Six strictly correlated electrons in a row of four model atoms

On a continuous line, the density ρ is a sum of normalized peaks, with weights 2 for exp(−2|x|), 1 for exp(−|x − 3|), 2 for exp(−|x − 7|) and 1 for exp(−|x − 13|). Pairs at distance d repel with w = 1/d. V is the least mean repulsion of any plan, a joint distribution of the six positions with density ρ.

Bounds on the repulsion are rounded outwards (lower ones down, upper ones up). Gaps come from the printed numbers.

Let N(x) be the mean number to the left of x. For falling, convex w, Seidl's plan is optimal (Colombo, De Pascale and Di Marino): draw t uniformly from (0, 1), and put the electrons where N(x) = t, t + 1, t + 2, t + 3, t + 4 and t + 5. It keeps the count in every interval as steady as whole numbers allow. Here the electrons' territories meet at x = −0.01, 1.22, 4.65, 7.01 and 10.35.

To bound its energy, cut t into K equal slices. Since w is convex, a pair's mean repulsion in a slice is at least w at its mean distance (Jensen), and at most the chord of w there, drawn across all distances that the positions' ranges allow (w at the least, if they are unbounded). For K = 5, with the chords from unrounded positions:
t | ranges of the positions | mean positions | repulsion ≥ | ≤
0 to 0.2 | −∞ to −0.83, −0.01 to 0.09, 1.22 to 2.12, 4.65 to 5.57, 7.01 to 7.23, 10.35 to 12.11 | −1.362, 0.039, 1.664, 5.138, 7.115, 11.407 | 3.90 | 4.78
0.2 to 0.4 | −0.83 to −0.48, 0.09 to 0.23, 2.12 to 2.75, 5.57 to 6.14, 7.23 to 7.52, 12.11 to 12.78 | −0.635, 0.159, 2.462, 5.873, 7.367, 12.485 | 4.37 | 4.60
0.4 to 0.6 | −0.48 to −0.27, 0.23 to 0.41, 2.75 to 3.17, 6.14 to 6.51, 7.52 to 7.92, 12.78 to 13.23 | −0.368, 0.315, 2.966, 6.335, 7.704, 13.006 | 4.54 | 4.75
0.6 to 0.8 | −0.27 to −0.13, 0.41 to 0.69, 3.17 to 3.74, 6.51 to 6.79, 7.92 to 8.59, 13.23 to 13.92 | −0.196, 0.539, 3.436, 6.657, 8.217, 13.535 | 4.28 | 4.49
0.8 to 1 | −0.13 to −0.01, 0.69 to 1.22, 3.74 to 4.65, 6.79 to 7.01, 8.59 to 10.35, 13.92 to ∞ | −0.07, 0.92, 4.17, 6.90, 9.30, 14.92 | 3.60 | 3.99

Averaging over the slices, with the last upper bound standing for V in gap/V:
K | V ≥ | V ≤ | gap/V | time
1 | 4.00 | no bound | – | 0.02 s
2 | 4.04 | 6.48 | 58% | 0.03 s
5 | 4.138 | 4.522 | 9.2% | 0.05 s
20 | 4.171 | 4.204 | 0.79% | 0.2 s
100 | 4.17400 | 4.17662 | 0.063% | 0.9 s
500 | 4.17426 | 4.17457 | 0.0074% | 5 s

The dual certificate is the Kantorovich potential u, whose slope at x is the leftward force from the other electrons when one is at x. With u(−∞) = 0, uncertified and from unrounded positions:
x | ρ | N(x) | the others | u′ | u
−1.5 | 0.11 | 0.056 | 0.0, 1.5, 4.9, 7.1, 11.1 | 0.59 | 1.39
0 | 2.0 | 1.026 | −1.9, 1.3, 4.8, 7.0, 10.7 | 0.37 | 3.49
1.5 | 0.22 | 2.066 | −1.4, 0.0, 5.0, 7.1, 11.2 | −0.45 | 1.85
3 | 0.52 | 2.516 | −0.3, 0.3, 6.4, 7.7, 13.0 | −0.09 | 1.52
4.5 | 0.19 | 2.970 | 0.0, 1.1, 7.0, 9.9, 15.8 | 0.07 | 1.50
6 | 0.39 | 3.343 | −0.6, 0.2, 2.6, 7.4, 12.6 | 0.37 | 1.77
7.5 | 0.61 | 4.390 | −0.5, 0.2, 2.7, 6.1, 12.8 | −0.56 | 1.88
9 | 0.15 | 4.873 | −0.1, 0.8, 4.0, 6.9, 14.4 | −0.25 | 1.22
10.5 | 0.072 | 5.011 | −2.4, 0.0, 1.3, 4.7, 7.0 | −0.14 | 0.96
12 | 0.19 | 5.177 | −0.9, 0.1, 2.0, 5.5, 7.2 | −0.09 | 0.80
13.5 | 0.30 | 5.695 | −0.2, 0.5, 3.4, 6.7, 8.2 | −0.08 | 0.67
15 | 0.068 | 5.932 | 0.0, 1.0, 4.3, 6.9, 9.5 | −0.07 | 0.57
16.5 | 0.015 | 5.985 | 0.0, 1.2, 4.6, 7.0, 10.1 | −0.05 | 0.48

Moving the peaks, with their shapes fixed (K = 200):
centres | V ≥ | V ≤
0, 1.5, 3.5, 6.5 | 6.7463 | 6.7477
0, 2.25, 5.25, 9.75 | 5.0645 | 5.0658
0, 4.5, 10.5, 19.5 | 3.28731 | 3.28815
0, 6, 14, 26 | 2.86110 | 2.86190